Ground-state bootstrap of a circuit of five Josephson junctions on four islands

Superconducting islands 1, 2, 3 and 4 and the ground, 0, are joined by the junctions 1–0, 1–2, 1–3 (area 0.5), 2–3 (flux phase π) and 3–4. A junction of the default area, 1, has capacitance C and Josephson energy 1, in units of e²/2C. A further capacitance 0.5C joins 4–0. H = 4nᵀc⁻¹n + V, where c is the capacitance matrix in units of C, nⱼ = −i ∂/∂φⱼ counts Cooper pairs, with no cut-off, and
  V = −cos φ₁ − 0.5 cos(φ₁ − φ₃) − cos(φ₁ − φ₂) + cos(φ₂ − φ₃) − cos(φ₃ − φ₄).
Bound the ground energy E₀ on both sides.

Bounds, including derived ones, are rounded outwards (lower ones down, upper ones up). Gaps and growth factors come from the printed numbers.

Here c = [2.5, −1, −0.5, 0; −1, 2, −1, 0; −0.5, −1, 2.5, −1; 0, 0, −1, 1.5], so the charging energy is 3.2n₁² + 5.6n₁n₂ + 4.8n₁n₃ + 3.2n₁n₄ + 5.2n₂² + 7.2n₂n₃ + 4.8n₂n₄ + 4.8n₃² + 6.4n₃n₄ + 4.8n₄². The ground state is invariant under (φ₁, φ₂, φ₃, φ₄) → (−φ₁, −φ₂, −φ₃, −φ₄). For an angle θ, write i[H, θ] = 2κm with [θ, m] = i, and V′ = i[m, V]. The stationarity of m sin tθ is the recursion 2κt⟨m cos tθ m⟩ = ⟨V′ sin tθ⟩ − ½κt³⟨cos tθ⟩. For instance, at t = 1:
  θ = φ₁: κ = 3.2, m = n₁ + 0.875n₂ + 0.75n₃ + 0.5n₄, V′ = sin φ₁ + 0.125 sin(φ₁ − φ₃) + 0.125 sin(φ₁ − φ₂) − 0.125 sin(φ₂ − φ₃) + 0.25 sin(φ₃ − φ₄)
    ⟨m cos θ m⟩ = (40 − 128⟨cos φ₁⟩ + 5⟨cos φ₂⟩ + 5⟨cos φ₃⟩ − 40⟨cos 2φ₁⟩ − 5⟨cos(2φ₁ − φ₃)⟩ − 5⟨cos(2φ₁ − φ₂)⟩ + 5⟨cos(φ₁ + φ₂ − φ₃)⟩ − 10⟨cos(φ₁ + φ₃ − φ₄)⟩ + 10⟨cos(φ₁ − φ₃ + φ₄)⟩ − 5⟨cos(φ₁ − φ₂ + φ₃)⟩)/512
  θ = φ₁ − φ₃: κ = 3.2, m = 0.25n₁ − 0.25n₂ − 0.75n₃ − 0.5n₄, V′ = 0.25 sin φ₁ + 0.5 sin(φ₁ − φ₃) + 0.5 sin(φ₁ − φ₂) − 0.5 sin(φ₂ − φ₃) − 0.25 sin(φ₃ − φ₄)
    ⟨m cos θ m⟩ = (10 + 5⟨cos φ₃⟩ + 5⟨cos(φ₁ − φ₄)⟩ − 64⟨cos(φ₁ − φ₃)⟩ − 10⟨cos(φ₁ − φ₂)⟩ + 10⟨cos(φ₂ − φ₃)⟩ − 5⟨cos(2φ₁ − φ₃)⟩ − 10⟨cos(2φ₁ − 2φ₃)⟩ − 10⟨cos(2φ₁ − φ₂ − φ₃)⟩ + 10⟨cos(φ₁ + φ₂ − 2φ₃)⟩ − 5⟨cos(φ₁ − 2φ₃ + φ₄)⟩)/256

For a real periodic F, H is the local energy ε = (H exp F)/exp F plus a positive form in the operators ∂ⱼ − ∂ⱼF. Take
  F = 0.26 cos φ₁ + 0.09 cos(φ₁ − φ₃) + 0.26 cos(φ₁ − φ₂) − 0.26 cos(φ₂ − φ₃) + 0.26 cos(φ₃ − φ₄)
  ∂₁F = −0.26 sin φ₁ − 0.09 sin(φ₁ − φ₃) − 0.26 sin(φ₁ − φ₂)
  ∂₂F = 0.26 sin(φ₁ − φ₂) + 0.26 sin(φ₂ − φ₃)
  ∂₃F = 0.09 sin(φ₁ − φ₃) − 0.26 sin(φ₂ − φ₃) − 0.26 sin(φ₃ − φ₄)
  ∂₄F = 0.26 sin(φ₃ − φ₄)
  ε = −0.41856 − 0.168 cos φ₁ − 0.02704 cos φ₂ − 0.01872 cos φ₃ + 0.10816 cos 2φ₁ − 0.01872 cos(φ₁ − φ₄) − 0.13088 cos(φ₁ − φ₃) − 0.23456 cos(φ₁ − φ₂) + 0.02704 cos(φ₂ − φ₄) + 0.23456 cos(φ₂ − φ₃) − 0.168 cos(φ₃ − φ₄) + 0.01872 cos(2φ₁ − φ₃) + 0.02704 cos(2φ₁ − φ₂) − 0.02704 cos(φ₁ + φ₂ − φ₃) + 0.05408 cos(φ₁ + φ₃ − φ₄) − 0.05408 cos(φ₁ − φ₃ + φ₄) + 0.02704 cos(φ₁ − φ₂ + φ₃) + 0.01296 cos(2φ₁ − 2φ₃) + 0.03744 cos(2φ₁ − φ₂ − φ₃) + 0.09464 cos(2φ₁ − 2φ₂) − 0.03744 cos(φ₁ + φ₂ − 2φ₃) + 0.01872 cos(φ₁ − 2φ₃ + φ₄) − 0.02704 cos(φ₁ − φ₂ + φ₃ − φ₄) + 0.02704 cos(φ₁ − φ₂ − φ₃ + φ₄) − 0.08112 cos(φ₁ − 2φ₂ + φ₃) + 0.09464 cos(2φ₂ − 2φ₃) − 0.02704 cos(φ₂ − 2φ₃ + φ₄) + 0.10816 cos(2φ₃ − 2φ₄)
A sum of squares proves ε ≥ −1.06, so E₀ ≥ −1.06.

At level L, an operator O combines products of up to L of V's exponentials, and of up to L − 1 with one nⱼ. Every state has ⟨O†O⟩ ≥ 0, and the ground state is stationary and has ⟨O†[H, O]⟩ ≥ 0 too. The least and greatest ⟨H⟩ that they allow bound E₀, by exactly checked semidefinite duals. The gap is from the lower bound to the best trial energy, relative to the energy gained from V, −E₀ ≈ 0.613.

L | operators | lower, from ⟨O†O⟩ alone | lower | upper | gap | seconds
1 | 15 | −0.989 | −0.692 | none | 0.13 | 0.2
2 | 99 | −0.6227 | −0.61375 | 2.383 | 8.6×10⁻⁴ | 120

Trial states give E₀ ≤ −0.159 (a product state) and E₀ ≤ −0.61322 (all |nⱼ| ≤ 6). The bootstrap's upper bound can't pass about 0.45, the ground energy with n shifted by (0, 0, 0, 0.5), whose commutators are the same. With constraints left out at level 2:

restriction | lower | distance from the best trial energy grows by
no exponential multiplies an nⱼ | −0.625 | ×22
only multiples of one term's angle | −0.6155 | ×4.3
no product of two exponentials | −0.630 | ×32

The constraints bound other means too. The last two columns are uncertified.

mean of | certified at level 2, with ⟨H⟩ ≤ the trial energy | an optimum of ⟨O†O⟩ ≥ 0 at level 1 | product state
cos φ₁ | [0.285, 0.299] | 0.43 | 0.30
cos(φ₁ − φ₂) | [0.264, 0.278] | 0.38 | 0.017

With a flux phase of 0 on junction 2–3 instead, level 2 and a trial state put E₀ in [−0.7555, −0.7540], lower by at least 0.140. Second-order perturbation theory gives −0.7087, which is provably too low.